O(3) quantum rotors on the star lattice

Each site of the infinite star lattice (the 3.12.12 tiling, whose triangles are joined by link bonds) has a unit vector n with 3 components, whose squared angular momentum L² has levels l(l + 1). A site has 2 triangle bonds and 1 link bond.
H = ½ Σ L_i² − (1/3) Σ_triangle n_i·n_j − (1/30) Σ_link n_i·n_j.
Bound the ground-state energy per site, e.

Bounds are rounded outwards (lower ones down, upper ones up). Gaps come from the printed bounds.

Write the coupling as −0.35n·γn, where the matrix γ has 10/21 on triangle bonds and 1/21 on link bonds. Then −1 ≤ γ ≤ 1, and dropping L² gives e ≥ −0.35. Next give each bond the share |γ_ij| of its ends' kinetic energy. Its ground state is rotation invariant, and there it is |γ_ij| times the pendulum L² − 0.7 cos θ, with cos θ = n_i·n_j, which is tridiagonal on the zonal harmonics C_l, since cos θ C_l = ((l + 1)C_(l+1) + l C_(l−1))/(2l + 1). Its off-diagonal entries are negative, so putting any positive numbers in place of the C_l bounds it by the least ratio of a row's value to its C_l. Successive ratios C_l/C_(l−1) = 0.114, 0.0495, 1, 1, … give at least −0.0798. The shares add up to ½ per site, so e ≥ −0.040.

Completing a square gives L_i² ≥ div F_i − F_i² for any tangent field F_i. For a matrix B = b(γ), let F_i be the part of (Bn)_i tangent to the sphere, and s = n_i·(Bn)_i. Then L_i² ≥ 2(B_ii − s) + s² − (Bn)_i², and s² − 2s ≥ −1. What is left of H is a quadratic form in unit vectors, which its extreme eigenvalue bounds, so
e ≥ tr b − 1/2 − ½ max(b² + 0.7γ),
with the trace taken per site and the maximum over −1 ≤ γ ≤ 1. Closed walks, with steps u = 10/21 and v = 1/21, give tr γ² = 2u² + v² = 67/147, tr γ³ = 2u³ = 2000/9261, tr γ⁴ = 6u⁴ + 8u²v² + v⁴ ≈ 0.313, tr γ⁵ = 10u⁵ + 10u³v² ≈ 0.247 and tr γ⁶ = 22u⁶ + 48u⁴v² + 18u²v⁴ + v⁶ ≈ 0.262, while tr γ = 0.
b = 1.094 − 0.32γ has tr b = 1.094 and b² + 0.7γ = 1.196836 − 0.00016γ + 0.1024γ² ≤ 1.2994, so e ≥ −0.056.
b = 1.093 − 0.332γ − 0.052γ² has tr b ≈ 1.06930 and b² + 0.7γ = 1.194649 − 0.025752γ − 0.003448γ² + 0.034528γ³ + 0.002704γ⁴ ≤ 1.2027, so e ≥ −0.033.
b = 1.093 − 0.325γ − 0.052γ² − 0.011γ³ has tr b ≈ 1.06692 and b² + 0.7γ = 1.194649 − 0.01045γ − 0.008047γ² + 0.009754γ³ + 0.009854γ⁴ + 0.001144γ⁵ + 0.000121γ⁶ ≤ 1.1973, so e ≥ −0.032.
The spherical model's b = √(1.193 − 0.7γ) has tr b ≥ 1.0653 by Gauss quadrature, so e ≥ −0.032.

From above, independent rotors with |ψ|² = exp(κ cos θ) have ⟨cos θ⟩ = m(κ) = coth κ − 1/κ and energy ¼κm − 0.35m². No κ that was tried goes below 0. Let h = 0.7γn. The Jastrow state |ψ|² = exp(½β Σ n·h) has, by parts, the energy (¼β − ½)⟨n·h⟩. Take β = 0.97. Given the neighbours, n·h has the mean |h|m(β|h|). As m(x)/x falls, |h| ≤ 0.7, and ⟨h²⟩ ≥ 67/300 by Griffiths' inequality, ⟨n·h⟩ ≥ (67/210)m(0.679) ≥ 0.07008, and e ≤ −0.018. If |ψ|² is the distribution of the directions of correlated Gaussian vectors, the bound is only −0.014.

The table collects the lower bounds, by the degree of b. Gaps to −0.018 are relative to the best trial state's |e|, 0.018.
method | e ≥ | gap | seconds
single bonds | −0.040 | 122% | –
degree 1 | −0.056 | 211% | 0.005
degree 2 | −0.033 | 83% | 0.02
degree 3 | −0.032 | 78% | 0.01
degree 5 | −0.032 | 78% | 0.02
degree 8 | −0.032 | 78% | 0.06
square root | −0.032 | 78% | 0.1
So −0.032 ≤ e ≤ −0.018. Second-order perturbation theory gives −(1/9 + 1/2 × 1/900)/6 ≈ −0.019, which isn't excluded. Spin waves give −0.35 + 0.734 ≈ 0.38, above a trial state.

With N components, the coupling scaled as N(N − 1), and the better lower bound's gap relative to the size of the upper bound:
N | factor | e ≥ (bonds) | e ≥ (square root) | e ≤ | state | gap
2 | 1/3 | −0.0135 | −0.0140 | −0.0060 | Jastrow | 125%
5 | 10/3 | −0.1319 | −0.0859 | −0.0598 | Jastrow | 44%
9 | 12 | −0.477 | −0.277 | −0.217 | Gaussian | 28%
16 | 40 | −1.570 | −0.871 | −0.763 | Gaussian | 14%
32 | 496/3 | −6.482 | −3.477 | −3.255 | Gaussian | 6.8%